Testing a local energy with a kink for a quartic potential on the line

(a) A particle on the line has H = −d²/dx² + V with V = 2x⁴ + x²/4 − |x|/2 (ħ²/2m = 1). E₀ is its lowest energy. It is claimed that ξ = exp(|x|/2 − 9x²/10 − |x|³/15) has Hξ/ξ ≥ C = 23/15 for x ≠ 0, and hence that E₀ ≥ C. Check the argument and its conclusion.
(b) As in (a), with V = 2x⁴ + x²/2 − |x|/2, ξ = exp(|x|/2 − 23x²/24 − |x|³/18) and C = 19/12.
(c) As in (a), with V = 2x⁴ + x² − |x|/2, ξ = exp(|x|/2 − 21x²/20 − |x|³/30) and C = 7/4.

Bounds are rounded outwards (lower ones down, upper ones up). Gaps and percentages come from the rounded numbers as printed.

(a) The ground state has no node, so work among even states. By symmetry all formulas are written for x > 0.

With W = −ξ′/ξ = x²/5 + 9x/5 − 1/2 and U = V + W′ − W²,
  W′ = 2x/5 + 9/5 and W² = x⁴/25 + 18x³/25 + 76x²/25 − 9x/5 + 1/4
  U = 49x⁴/25 − 18x³/25 − 279x²/100 + 17x/10 + 31/20
  U − 23/15 = (x − 5/6)²(49x²/25 + 1566x/625 + 3/125) + 77x³/1875 + x²/1125 ≥ 0
so the premise is right. But W jumps from 1/2 to −1/2 at the origin, which adds −δ(x) to U. The argument proves only H + δ(x) ≥ 23/15.

The state ψ = e^(−a²x²/2) has ⟨xⁿ⁺²⟩/⟨xⁿ⟩ = (n + 1)/(2a²) and ⟨x⟩ = 1/(√π·a), and kinetic energy a²/2. So ⟨H⟩ = a²/2 + 3/(2a⁴) + 1/(8a²) − 1/(2√π·a), which has a minimum near a = 1.34, and a = 4/3 gives E₀ ≤ 8/9 + 243/512 + 9/128 − 3/(8√π) < 1.223. That is less than C, so the conclusion is false.

A valid lower bound. For real W(x), integrating ‖ψ′ + Wψ‖² by parts gives H = A†A + U, with A = d/dx + W and U = V + W′ − W² (W(0) = 0 leaves no boundary term). As A†A ≥ 0, E₀ ≥ inf U, and a number lies under U if the difference can be written with no negative term. With W = bx² + ax, U = (2 − b²)x⁴ − 2abx³ + (1/4 − a²)x² + (2b − 1/2)x + a, and inf U is largest near a = 1.07 and b = 0.631. For W = 2x²/3 + 13x/12,
  W′ = 4x/3 + 13/12 and W² = 4x⁴/9 + 13x³/9 + 169x²/144
  U = 14x⁴/9 − 13x³/9 − 133x²/144 + 5x/6 + 13/12
  U − 31/30 = x(x − 7/8)²(14x/9 + 23/18) + (35/288)(x − 3/5)² + x/1152 + 1/160 ≥ 0
so E₀ ≥ 31/30 > 1.033.

So 1.033 ≤ E₀ ≤ 1.223, a gap of 15% of the zero-point energy (1.30). Numerically (uncertified) E₀ ≈ 1.1901. On the same scale the lower bound misses it by 12%, and the upper by 2.5%. C ≈ 1.5333 lies above the numerical E₀ by 26% of that scale.

(b) With W = −ξ′/ξ = x²/6 + 23x/12 − 1/2 and U = V + W′ − W²,
  W′ = x/3 + 23/12 and W² = x⁴/36 + 23x³/36 + 505x²/144 − 23x/12 + 1/4
  U = 71x⁴/36 − 23x³/36 − 433x²/144 + 7x/4 + 5/3
  U − 19/12 = x(x − 5/6)²(71x/36 + 143/54) + (1/27)(x − 3/2)² + 43x/1944 ≥ 0
so the premise is right. But W jumps from 1/2 to −1/2 at the origin, which adds −δ(x) to U. The argument proves only H + δ(x) ≥ 19/12.

The state ψ = e^(−a²x²/2) has ⟨xⁿ⁺²⟩/⟨xⁿ⟩ = (n + 1)/(2a²) and ⟨x⟩ = 1/(√π·a), and kinetic energy a²/2. So ⟨H⟩ = a²/2 + 3/(2a⁴) + 1/(4a²) − 1/(2√π·a), which has a minimum near a = 1.36, and a = 4/3 gives E₀ ≤ 8/9 + 243/512 + 9/64 − 3/(8√π) < 1.293. That is less than C, so the conclusion is false.

A valid lower bound. With W = bx² + ax, U = (2 − b²)x⁴ − 2abx³ + (1/2 − a²)x² + (2b − 1/2)x + a, and inf U is largest near a = 1.15 and b = 0.608. For W = 7x²/12 + 7x/6,
  W′ = 7x/6 + 7/6 and W² = 49x⁴/144 + 49x³/36 + 49x²/36
  U = 239x⁴/144 − 49x³/36 − 31x²/36 + 2x/3 + 7/6
  U − 28/25 = (x − 4/5)²(239x²/144 + 233x/180 + 511/17100) + (56/475)(x − 29/60)² ≥ 0
so E₀ ≥ 28/25 = 1.12.

So 1.120 ≤ E₀ ≤ 1.293, a gap of 13% of the zero-point energy (1.35). Numerically (uncertified) E₀ ≈ 1.2622. On the same scale the lower bound misses it by 11%, and the upper by 2.3%. C ≈ 1.5833 lies above the numerical E₀ by 24% of that scale.

(c) With W = −ξ′/ξ = x²/10 + 21x/10 − 1/2 and U = V + W′ − W²,
  W′ = x/5 + 21/10 and W² = x⁴/100 + 21x³/50 + 431x²/100 − 21x/10 + 1/4
  U = 199x⁴/100 − 21x³/50 − 331x²/100 + 9x/5 + 37/20
  U − 7/4 = (x − 5/6)²(199x²/100 + 869x/300 + 163/1200) + 2x/135 + 49/8640 ≥ 0
so the premise is right. But W jumps from 1/2 to −1/2 at the origin, which adds −δ(x) to U. The argument proves only H + δ(x) ≥ 7/4.

The state ψ = e^(−a²x²/2) has ⟨xⁿ⁺²⟩/⟨xⁿ⟩ = (n + 1)/(2a²) and ⟨x⟩ = 1/(√π·a), and kinetic energy a²/2. So ⟨H⟩ = a²/2 + 3/(2a⁴) + 1/(2a²) − 1/(2√π·a), which has a minimum near a = 1.39, and a = 4/3 gives E₀ ≤ 8/9 + 243/512 + 9/32 − 3/(8√π) < 1.434. That is less than C, so the conclusion is false.

A valid lower bound. With W = bx² + ax, U = (2 − b²)x⁴ − 2abx³ + (1 − a²)x² + (2b − 1/2)x + a, and inf U is largest near a = 1.30 and b = 0.565. For W = 3x²/5 + 13x/10,
  W′ = 6x/5 + 13/10 and W² = 9x⁴/25 + 39x³/25 + 169x²/100
  U = 41x⁴/25 − 39x³/25 − 69x²/100 + 7x/10 + 13/10
  U − 229/180 = (x − 5/6)²(41x²/25 + 88x/75 + 1/90) + (26/225)(x − 5/12)² ≥ 0
so E₀ ≥ 229/180 > 1.272.

So 1.272 ≤ E₀ ≤ 1.434, a gap of 11% of the zero-point energy (1.46). Numerically (uncertified) E₀ ≈ 1.4003. On the same scale the lower bound misses it by 8.8%, and the upper by 2.3%. C = 1.75 lies above the numerical E₀ by 24% of that scale.